Magnetization steps of spins 1/2 on a sawtooth ring of 8 triangles

All 16 sites have spin s = 1/2. H = Σ J Sᵢ·Sⱼ over 24 bonds:
J = 2 on 1–2, 1–16, 2–3, 3–4, 4–5, 5–6, 6–7, 7–8, 8–9, 9–10, 10–11, 11–12, 12–13, 13–14, 14–15, 15–16
J = 1 on 1–3, 1–15, 3–5, 5–7, 7–9, 9–11, 11–13, 13–15
Bound the lowest energy E(S) of each total spin. With M the total Sᶻ, which M are provably the ground state's in H − hM?

Bounds on E(S) are rounded outwards (lower ones down, upper ones up). Gaps, steps and percentages come from the printed numbers.

The polarized state has E(8) = 16×0.5 + 8×0.25 = 10. A magnon Σ uᵢS⁻ᵢ lowers this by ε if εuᵢ = Σⱼ J sⱼ(uᵢ − uⱼ). Here Σⱼ J sⱼ is 3 on {1,3,5,7,9,11,13,15} and 2 on {2,4,6,8,10,12,14,16}, which leads to ε(ε − 1)²(ε − 2)(ε − 4)⁸(ε² − 2ε + 1/2)² = 0. The largest ε is 4 (8-fold). Magnons are bosons whose hard cores and SᶻSᶻ repulsion (J > 0) only raise the energy, so E(8 − k) ≥ 10 − 4k, and ε is the saturation field. A mode with this ε has u = 2 on {1} and −1 on {2,16}, and 0 elsewhere. Others live on {4,5,6}, {8,9,10} and {12,13,14}. No bond joins these sets, so the bound is attained for k ≤ 4, and M jumps by at least 4 at h = 4.

For S = 4, split H − 4.5M into solvable pieces and their symmetry images, whose minima add up to a lower bound. S(A) sums the spins on the sites A, and a ⊗ b → c gives the sizes of two spins and of their sum. M′ is a piece's own M:
  S₁·S(2,16) − 1.5M′ is least at 1/2 ⊗ 1 → 1/2: −1 − 1.5×(1/2) = −1.75 [8 images]
  0.5 S(1,2,3)² − 1.5M′ is least at spin 1/2: 0.5×0.75 − 1.5×(1/2) = −0.375 [8 images]
Bonds in several pieces get their full J: 2×1 = 2 on 1–2 (and bonds equivalent by symmetry). The pieces' fields total 3×1.5 = 4.5 on every site. Subtract the squares' s(s+1) terms, 9. The sum is −8×1.75 − 8×0.375 − 9 = −26, so at M = S, E(S) ≥ −26 + 4.5S.

A moment bound minimizes ⟨H⟩ requiring only ⟨O†O⟩ ≥ 0 for spin polynomials O of a given degree (at degree 3, scalars and vectors on connected sites), and that S² acts as S(S+1) in the moments used. From degree 2 it also uses two facts about a sector's lowest state: ⟨[H, Sᵢ·Sⱼ×Sₖ]⟩ = 0, and ⟨[O, [H, O]]⟩ ≥ 0 for O = Σ c Sᵢ·Sⱼ. At S = 4 the sizes are 12 (<0.1 s), 394 (1 s) and 882 (2 s) moments. Certified bounds on E(S), with the pieces retuned for each S:
S | multiplets | magnons ≥ | pieces ≥ | degree 1 ≥ | degree 2 ≥ | degree 3 ≥ | trial ≤
7 | 15 | 6.000 | 5.500 | −4.001 | 5.552 | 5.919 | 6.000
6 | 104 | 2.000 | 1.000 | −7.501 | 1.220 | 1.792 | 2.000
5 | 440 | −2.000 | −3.500 | −10.501 | −2.796 | −2.202 | −2.000
4 | 1260 | −6.000 | −8.000 | −13.001 | −6.406 | −6.081 | −6.000
3 | 2548 | −10.000 | −12.000 | −15.001 | −9.374 | −9.033 | −8.858
2 | 3640 | −14.000 | −14.000 | −16.501 | −11.440 | −11.190 | −11.074
1 | 3432 | −18.000 | −14.000 | −17.501 | −12.564 | −12.491 | −12.438
0 | 1430 | −22.000 | −14.000 | −18.001 | −12.902 | −12.896 | −12.894

Relative to the spectrum's width, about 10 + 12.894 = 22.894, the worst gaps to the trial energies are 40% for magnons (at S = 0), 14% for pieces (at S = 3), 44% for degree 1 (at S = 7), 3.5% for degree 2 (at S = 5) and 0.91% for degree 3 (at S = 6).

M = S is lowest wherever its trial energy − hS is below the lower bound − hS′ of every other spin S′. That proves these steps below saturation:
  M = 0 between h = 0 and −12.491 + 12.894 = 0.403
  M = 1 between h = −12.438 + 12.896 = 0.458 and −11.19 + 12.438 = 1.248
  M = 2 between h = −11.074 + 12.491 = 1.417 and −9.033 + 11.074 = 2.041
  M = 3 between h = −8.858 + 11.19 = 2.332 and −6 + 8.858 = 2.858
  M = 4 between h = −6 + 9.033 = 3.033 and −2 + 6 = 4
The widest of these, at 1/2 of the full M, spans 24% of the saturation field.